Exactly solvable pieces for the spin-3/2 Heisenberg model on a modulated checkerboard lattice, J = (1, 1, 2/3, 1/3)

Spins 3/2 sit on an infinite checkerboard lattice with a periodic pattern of couplings. Its 2D cell has eight sites (A1 to A8), and A4(0,1) is A4 shifted by (0,1) cells. Each cell's 24 bonds form four symmetry classes:
class 1, J₁ = 1: A1–A4(0,1), A2–A5, A3–A6(0,1), A7–A8 (making dimers)
class 2, J₂ = 1: A1–A5, A1–A7(−1,1), A2–A3, A2–A4, A3–A8, A4–A8, A5–A6(−1,1), A6–A7 (making squares)
class 3, J₃ = 2/3: A1–A3, A2–A7(−1,0), A4–A6, A5–A8(−1,0) (making dimers)
class 4, J₄ = 1/3: A1–A2, A1–A2(0,1), A3–A5, A3–A5(1,0), A4–A7, A4–A7(−1,0), A6–A8, A6–A8(0,−1) (making chains)
H = Σ J Sᵢ·Sⱼ counts each bond once, with ħ = 1. Bound the ground-state energy per site, e.

Decimal bounds are rounded outwards (lower ones down, upper ones up). Gaps and percentages come from the printed numbers.

Let cₖ be the mean of ⟨S·S⟩ over class k. The classes have 1/2, 1, 1/2 and 1 bonds per site, so e = (1/2)c₁ + c₂ + (1/3)c₃ + (1/3)c₄. An operator inequality on a small piece, averaged over its symmetry copies, constrains c₁, c₂, c₃ and c₄ in any state. Minimizing e under such constraints gives a lower bound. A piece's sites are numbered as listed, and a sum of spins shares its letter with its quantum number.

Single bonds allow −15/4 ≤ c₁, c₂, c₃, c₄ ≤ 9/4, so e ≥ −65/8, with the optimum c = (−15/4, −15/4, −15/4, −15/4).

Stars.
(a) On the four-arm star {A1, A3, A5, A4(0,1), A7(−1,1)}, K = S₂+S₃+S₄+S₅ and T = S₁+K give S₁·K = (1/2)T(T+1) − (1/2)K(K+1) − 15/8, with minimum −21/2 at (K, T) = (6, 9/2) (next −9 at (5, 7/2), then −15/2 at (4, 5/2)). Its bonds 1–4 (class 1), 1–3, 1–5 (class 2) and 1–2 (class 3) give c₁ + 2c₂ + c₃ ≥ −21/2, which the last optimum's −15 violates.
(b) On the five-arm star {A1, A2, A5, A2(0,1), A4(0,1), A7(−1,1)}, K = S₂+…+S₆ and T = S₁+K give S₁·K = (1/2)T(T+1) − (1/2)K(K+1) − 15/8, with minimum −51/4 at (K, T) = (15/2, 6) (next −45/4 at (13/2, 5), then −39/4 at (11/2, 4)). Its bonds 1–5 (class 1), 1–3, 1–6 (class 2) and 1–2, 1–4 (class 4) give c₁ + 2c₂ + 2c₄ ≥ −51/4, which the last optimum's −75/4 violates.
By (a) and (b), e = (1/3)(c₁ + 2c₂ + c₃) + (1/6)(c₁ + 2c₂ + 2c₄) ≥ −7/2 − 17/8 = −45/8, now at c = (−9/4, −3, −9/4, −9/4).

Simplices.
(c) On the tetrahedron {A1, A2, A3, A5}, T = S₁+S₂+S₃+S₄ gives S₁·S₂ + S₁·S₃ + S₁·S₄ + S₂·S₃ + S₂·S₄ + S₃·S₄ = (1/2)T(T+1) − 15/2, with minimum −15/2 at T = 0 (next −13/2 at 1, then −9/2 at 2). Its bonds 2–4 (class 1), 1–4, 2–3 (class 2), 1–3 (class 3) and 1–2, 3–4 (class 4) give c₁ + 2c₂ + c₃ + 2c₄ ≥ −15/2, which the last optimum's −15 violates.
The new optimum also rests on a piece of an earlier kind.
(d) On the three-arm star {A1, A5, A4(0,1), A7(−1,1)}, K = S₂+S₃+S₄ and T = S₁+K give S₁·K = (1/2)T(T+1) − (1/2)K(K+1) − 15/8, with minimum −33/4 at (K, T) = (9/2, 3) (next −27/4 at (7/2, 2), then −21/4 at (5/2, 1)). Its bonds 1–3 (class 1) and 1–2, 1–4 (class 2) give c₁ + 2c₂ ≥ −33/4, which the last optimum's −33/4 just meets.
By (d), (a) and (c), e = (1/6)(c₁ + 2c₂) + (1/6)(c₁ + 2c₂ + c₃) + (1/6)(c₁ + 2c₂ + c₃ + 2c₄) ≥ −11/8 − 7/4 − 5/4 = −35/8, now at c = (−15/4, −9/4, −9/4, 3/2).

Complete multipartite pieces gain nothing, as c = (−15/4, −9/4, −9/4, 3/2) still satisfies all 5 inequalities kept for these pieces, which aren't listed here.

Pieces with weighted inner bonds.
(e) On the tailed triangle {A1, A5, A4(0,1), A7(−1,1)}, K = S₃+S₄, L = S₂+K and T = S₁+L give 2S₁·L + S₃·S₄ = T(T+1) − L(L+1) + (1/2)K(K+1) − 15/2, with minimum −57/4 at (K, L, T) = (2, 7/2, 2) and (3, 9/2, 3) (next −53/4 at (1, 5/2, 1)). Its bonds 1–3 (class 1), 1–2, 1–4 (class 2) and 3–4 (class 4), counted with their weights, give 2c₁ + 4c₂ + c₄ ≥ −57/4, which the last optimum's −15 violates.
(f) On the bow tie {A1, A3, A5, A4(0,1), A7(−1,1)}, K = S₂+S₃, L = S₄+S₅, M = K+L and T = S₁+M give 2S₁·M + S₄·S₅ + S₂·S₃ = T(T+1) − M(M+1) + (1/2)L(L+1) + (1/2)K(K+1) − 45/4, with minimum −33/2 at (K, L, M, T) = (2, 2, 4, 5/2), (2, 3, 5, 7/2) and (3, 3, 6, 9/2) (next −31/2 at (1, 2, 3, 3/2) and (1, 3, 4, 5/2)), up to swapping like groups of sites. Its bonds 1–4 (class 1), 1–3, 1–5 (class 2), 1–2 (class 3) and 2–3, 4–5 (class 4), counted with their weights, give 2c₁ + 4c₂ + 2c₃ + 2c₄ ≥ −33/2, which the last optimum's −18 violates.
By (a), (e) and (f), e = (1/12)(c₁ + 2c₂ + c₃) + (1/12)(2c₁ + 4c₂ + c₄) + (1/8)(2c₁ + 4c₂ + 2c₃ + 2c₄) ≥ −7/8 − 19/16 − 33/16 = −33/8, now at c = (−9/4, −3, −9/4, 9/4).

Trial states give upper bounds.
Put A3, A4, A5 and A7 down and A1, A2, A6 and A8 up in every cell. Then 4 of 4, 8 of 8, 4 of 4 and 0 of 8 bonds are antiparallel, so c = (−9/4, −9/4, −9/4, 9/4) and e ≤ −27/8 = −3.375.
On each antiparallel bond, with i up and j down, now apply exp(−2iθ SˣᵢSʸⱼ), and write s = sin θ, u = cos θ. These gates commute, and a partner of spin S shortens a site's mean spin by u^(2S). Summing 2S over a site's partners gives m = 12. With g = uᵐ⁻¹, a gated bond's ⟨S·S⟩ is multiplied by gᵢgⱼ + s(gᵢ + gⱼ), and any other's by u^(2S) for each partner that its ends don't share:
  c₁ = −(9/4)u²² − (9/2)su¹¹
  c₂ = −(9/4)u²² − (9/2)su¹¹
  c₃ = −(9/4)u²² − (9/2)su¹¹
  c₄ = (9/4)u¹²
At s = 0.1, c ≈ (−2.4403, −2.4403, −2.4403, 2.1183) and e ≤ −3.7677.
Or isolate the squares {A1, A6(−1,1), A5, A7(−1,1)} and {A2, A8, A3, A4}, repeated in every cell. Rotation-averaged ground states make all other bonds vanish. On {A1, A6(−1,1), A5, A7(−1,1)}, K = S₁+S₂, L = S₃+S₄ and T = K+L give K·L = (1/2)T(T+1) − (1/2)L(L+1) − (1/2)K(K+1), with minimum −12 at (K, L, T) = (3, 3, 0). So e ≤ (−2 × 12)/8 = −3.

Each row keeps the pieces above it, except in the last column. Gaps run from the exact fractions above to the −3.7677 of the gated state, relative to its magnitude.
pieces added | inequalities kept for these pieces (the strongest for each left side) | e ≥ | gap | e ≥ from these and single bonds
single bonds | 8 | −8.1250 | 116% | −8.1250
stars | 28 | −5.6250 | 49% | −5.6250
simplices | 3 | −4.3750 | 16% | −5.1250
complete multipartite pieces | 5 | −4.3750 | 16% | −6.6250
pieces with weighted inner bonds | 566 | −4.1250 | 9.5% | −4.1250
The last column also rests on:
  c₁ + 2c₂ + c₃ ≥ −12, from equal weights on the square {A1, A2, A3, A5} (opposite corners first)
  2c₂ + 2c₄ ≥ −12, from equal weights on the square {A1, A3, A2, A5} (opposite corners first)
  for simplices, e = (1/6)c₁ + (1/3)c₂ + (1/3)(−c₄) + (1/3)(c₁ + 2c₂ + c₃ + 2c₄) ≥ −5/8 − 5/4 − 3/4 − 5/2 = −41/8
  for complete multipartite pieces, e = (1/6)c₁ + (1/3)(c₁ + 2c₂ + c₃) + (1/6)(2c₂ + 2c₄) ≥ −5/8 − 4 − 2 = −53/8
  for pieces with weighted inner bonds, e = (1/12)(−c₄) + (1/12)(2c₁ + 4c₂ + c₄) + (1/6)(2c₁ + 4c₂ + 2c₃ + 2c₄) ≥ −3/16 − 19/16 − 11/4 = −33/8
Of the inequalities kept in all rows together, 594 aren't printed above, as no bound in the table needs them.

So −4.1250 ≤ e ≤ −3.7677. The gated state leaves slack 0.7388 in (a), 1.7265 in (e) and 1.2142 in (f). Multiplied by 1/12, 1/12 and 1/8, that is 17.2%, 40.3% and 42.5% of the gap of 0.3573. With e ≤ −3.7677, single bonds and the lettered inequalities force c₁ ≤ 1.394; c₂ ≤ −1.178; c₃ ≤ −0.663; c₄ ≥ 0.192.